How much charge puts FB¹³⁺'s 1sσ level at −72?

An electron in ℝ³ has H = −½Δ − λ(9/r_A + 5/r_B) in atomic units, with A and B fixed 0.25 apart. 1sσ is the lowest level with axial angular momentum 0. We enclose the coupling λ at which its energy is −72.

Bounds are rounded outwards (lower ones down, upper ones up), and the denominator ⟨P·WP⟩ is rounded down. Gaps come from the printed bounds.

Put ξ = (r_A+r_B)/0.25, η = (r_B−r_A)/0.25 and ψ = e^(−1.5ξ)P(ξ,η). Times 2r_Ar_B, the equation becomes LP = λWP, with W = 3.5ξ + η ≥ 2.5 and
LP = −(ξ²−1)(P_ξξ − 3P_ξ) − 2ξ(P_ξ − 1.5P) − (1−η²)(P_ηη − 2.25P) + 2ηP_η.
L is symmetric for the weight e^(−3ξ), under which ξ and η are independent, with ⟨ξ⟩ = 4/3, ⟨ξ²⟩ = 17/9, ⟨ξ³⟩ = 26/9, ⟨ξ⁴⟩ = 131/27, ⟨η²⟩ = 1/3, ⟨η⁴⟩ = 1/5, ⟨η⁶⟩ = 1/7, ⟨η⁸⟩ = 1/9 and ⟨η¹⁰⟩ = 1/11.

λ is the lowest eigenvalue of this problem, and Temple's bound needs a floor ρ under the second. The values of 1/λ are the eigenvalues of the attraction relative to −½Δ + 72. For one charge Z they are (1/12)Z times 1 (once), 1/2, 1/3, …, from hydrogen's levels at m = 0. By Weyl's inequality, the sum's second is at most A's second plus B's first. So 1/λ₂ ≤ (3/4)(1/2) + (5/12)(1), and ρ = 24/19 will do. Adding the two top ones already gives λ ≥ 6/7.

L acts as
L(1) = 2.25 + 3ξ − 2.25η²,
L(η) = 4.25η + 3ξη − 2.25η³,
L(η²) = −2 + 8.25η² + 3ξη² − 2.25η⁴,
L(ξ) = −3 + 0.25ξ + 6ξ² − 2.25ξη²,
L(ξη³) = −6ξη − 3η³ + 12.25ξη³ + 6ξ²η³ − 2.25ξη⁵,
so P = 6 + ξ + 5η + 4η² + ξη³ has LP = 2.5 + 18.25ξ + 21.25η + 6ξ² + 9ξη + 19.5η² + 9.75ξη² − 14.25η³ + 12.25ξη³ − 9η⁴ + 6ξ²η³ − 2.25ξη⁵ and WP = 21ξ + 6η + 3.5ξ² + 18.5ξη + 5η² + 14ξη² + 4η³ + 3.5ξ²η³ + ξη⁴.
Then ⟨P·LP⟩/⟨P·WP⟩ ≈ 500.843/456.153, the mean, is between 1.0979 and 1.098, so λ ≤ 1.098. The residual f = LP − 1.1WP is
2.5 − 4.85ξ + 14.65η + 2.15ξ² − 11.35ξη + 14η² − 5.65ξη² − 18.65η³ + 12.25ξη³ − 9η⁴ + 2.15ξ²η³ − 1.1ξη⁴ − 2.25ξη⁵.
Averaged over η, f² is about 44.724 − 101.65ξ + 86.834ξ² − 33.210ξ³ + 5.2829ξ⁴, and its exact coefficients give ⟨f²⟩ ≤ 2.91. The variance is at most ⟨f²/W⟩/⟨P·WP⟩, and W ≥ 2.5 puts that under 2.91/(2.5×456.153) ≤ 0.00256. Temple's bound, mean − variance/(ρ − mean), is λ ≥ 1.0979 − 0.00256/(24/19 − 1.098) ≥ 1.082.

Goerisch's device recovers what W ≥ 2.5 wastes: for any polynomial w, ⟨f²/W⟩ ≤ 2⟨fw⟩ − ⟨Ww²⟩ + ⟨(f−Ww)²⟩/2.5. From 1.17 at w = 0, the best w of degrees (0,1) in ξ and η gives 1.09 (λ ≥ 1.0834), (1,2) gives 0.859 (λ ≥ 1.0864), (1,4) gives 0.564 (λ ≥ 1.0904), (2,6) gives 0.508 (λ ≥ 1.0911) and (4,8) gives 0.498 (λ ≥ 1.0912).

At w = 0, dropping any term but the 6 from 6 + ξ + 5η + 4η² + ξη³ leaves [0.79, 1.15] without 5η, [0.70, 1.13] without 4η², [1.053, 1.100] without ξ and [1.048, 1.101] without ξη³.

Lehmann's method maximizes Temple's bound over all P of given degrees in ξ and η, still with ρ = 24/19. The small w has the same degrees as P, and the large w, which the gap refers to, one more in ξ and two more in η. Each row raises whichever degree turns out to help more.
degrees | λ ≥ (small w) | λ ≥ (large w) | λ ≤ | gap/λ | time
(0,0) | 0.170 | 0.624 | 1.179 | 51% | 1 ms
(0,1) | 0.686 | 0.876 | 1.125 | 23% | 2 ms
(0,2) | 1.027 | 1.060 | 1.101 | 3.7% | 2 ms
(0,3) | 1.060 | 1.080 | 1.100 | 1.8% | 4 ms
(1,3) | 1.0923 | 1.0945 | 1.0974 | 0.26% | 10 ms
(1,4) | 1.09604 | 1.09665 | 1.09725 | 0.055% | 20 ms
(2,4) | 1.09701 | 1.09710 | 1.09722 | 0.011% | 30 ms
(2,5) | 1.097135 | 1.097176 | 1.097218 | 0.0038% | 50 ms
(3,5) | 1.0972037 | 1.0972095 | 1.0972159 | 0.00058% | 90 ms

By scaling, charges 9 and 5 at the distance 0.25λ have the energy (−72)/λ². By the virial theorem, distance times energy falls as they part, so FB¹³⁺ at 0.25 has 1sσ above (−72)/1.097209 ≥ −65.63.